Sums of squares for a spin-½ chain of period two with XXZ, XX, ZX and ZZ terms

Each cell n ∈ ℤ has two spins ½, with Pauli matrices (Xₙ, Yₙ, Zₙ) and (X′ₙ, Y′ₙ, Z′ₙ), and

H = Σₙ [XₙX′ₙZₙ₊₁ − 0.5 (XₙX′ₙ + ZₙZ′ₙ) + ZₙX′ₙ].

Bound the ground-state energy per cell, e, by writing H as a constant plus squares.

Bounds are rounded outwards (lower ones down, upper ones up), but values after ≈ are rounded to the nearest. Gaps come from the printed numbers, unless stated otherwise.

Term by term, e ≥ −3. Anticommuting terms do better: (Z₁X′₁ − 0.5Z₁Z′₁)² = 1.25 and (X₁X′₁Z₂ − 0.5X₂X′₂)² = 1.25, so e ≥ −√1.25 − √1.25 ≥ −2.237.

A square A†A has a nonnegative mean, and a Pauli string's lies in [−1, 1]. Write ≃ for equality once summed over translates.
A = 4 + 2iY′₁ − X₁X′₁ + 4Z₁X′₁ + X₁X′₁Z₂ has A†A = 38 − 2Z₂ − 8X₁X′₁ + 4X₁Z′₁ + 32Z₁X′₁ − 16Z₁Z′₁ + 8X₁X′₁Z₂ − 4X₁Z′₁Z₂ ≃ 38 − 2Z₁ − 8X₁X′₁ + 4X₁Z′₁ + 32Z₁X′₁ − 16Z₁Z′₁ + 8X₁X′₁Z₂ − 4X₁Z′₁Z₂.
B = 6 + 2Z₂ − 2iY′₂ − 3X₂X′₂ + 3X₁X′₁Z₂ + 3X₂X′₂Z₃ has B†B = 71 + 24Z₂ − 18Z₃ + 12X₁X′₁ − 36X₂X′₂ − 12X₂Z′₂ + 36X₁X′₁Z₂ + 36X₂X′₂Z₃ + 12X₂Z′₂Z₃ ≃ 71 + 6Z₁ − 24X₁X′₁ − 12X₁Z′₁ + 72X₁X′₁Z₂ + 12X₁Z′₁Z₂.
The summand of H is then ≃ (1/32) A†A + (1/96) B†B − 185/96, so e ≥ −185/96 ≈ −1.9271.

Matrix-product states of bond dimension χ give e ≤ −1.840 (χ = 2), −1.8474 (χ = 4) and −1.8475 (χ = 8 to 32). From its unrounded means, the best has ⟨A†A⟩ = 0.341 and ⟨B†B⟩ = 6.615. With their weights these contribute 0.0107 + 0.0689 = 0.0796, which up to rounding is its excess over −185/96. The best product state found has −1.6298, which puts the correlation energy at about 0.2177. Gaps to −1.8475 below are fractions of that.

A semidefinite program finds the best squares built from all strings, of limited length, in a window of sites (ordered 1, 1′, 2, …), with leftover terms of H bounded by their size:

most factors | most sites spanned | window | strings | e ≥ | gap | time
1 | 1 | 4 | 13 | −2.415 | 261% | 0.01 s
1 | 1 | 12 | 37 | −2.415 | 261% | 0.02 s
2 | 2 | 4 | 40 | −1.950 | 47% | 0.03 s
2 | 2 | 10 | 112 | −1.915 | 31% | 0.5 s
2 | 3 | 6 | 100 | −1.892 | 20% | 0.3 s
3 | 3 | 4 | 112 | −1.950 | 47% | 0.1 s
3 | 3 | 6 | 208 | −1.8561 | 4.0% | 3 s
2 | 3 | 10 | 184 | −1.887 | 18% | 4 s

So −1.8561 ≤ e ≤ −1.8475. The lower bound comes from the row (3, 3, 6), by a separate certificate that is not printed. The row (2, 3, 6) falls from −1.892 to −1.901 when the squares may not use Zₙ anywhere, −1.898 without XₙX′ₙ, −1.897 without Yₙ, −1.894 without YₙX′ₙ, −1.893 without ZₙX′ₙ, −1.893 without ZₙZₙ₊₁ and −1.893 without Z′ₙZₙ₊₁. Dropping the identity alone widens its unrounded gap by under 3%. Other strings, which it uses no more than these, were not tested.

uncertified mean | best row's optimum | trial state
XₙX′ₙZₙ₊₁ | −0.569 | −0.552
XₙX′ₙ | 0.607 | 0.617
ZₙX′ₙ | −0.638 | −0.646
ZₙZ′ₙ | 0.692 | 0.682
Zₙ | −0.602 | −0.611
XₙZ′ₙ | 0.297 | 0.312
XₙZ′ₙZₙ₊₁ | −0.225 | −0.203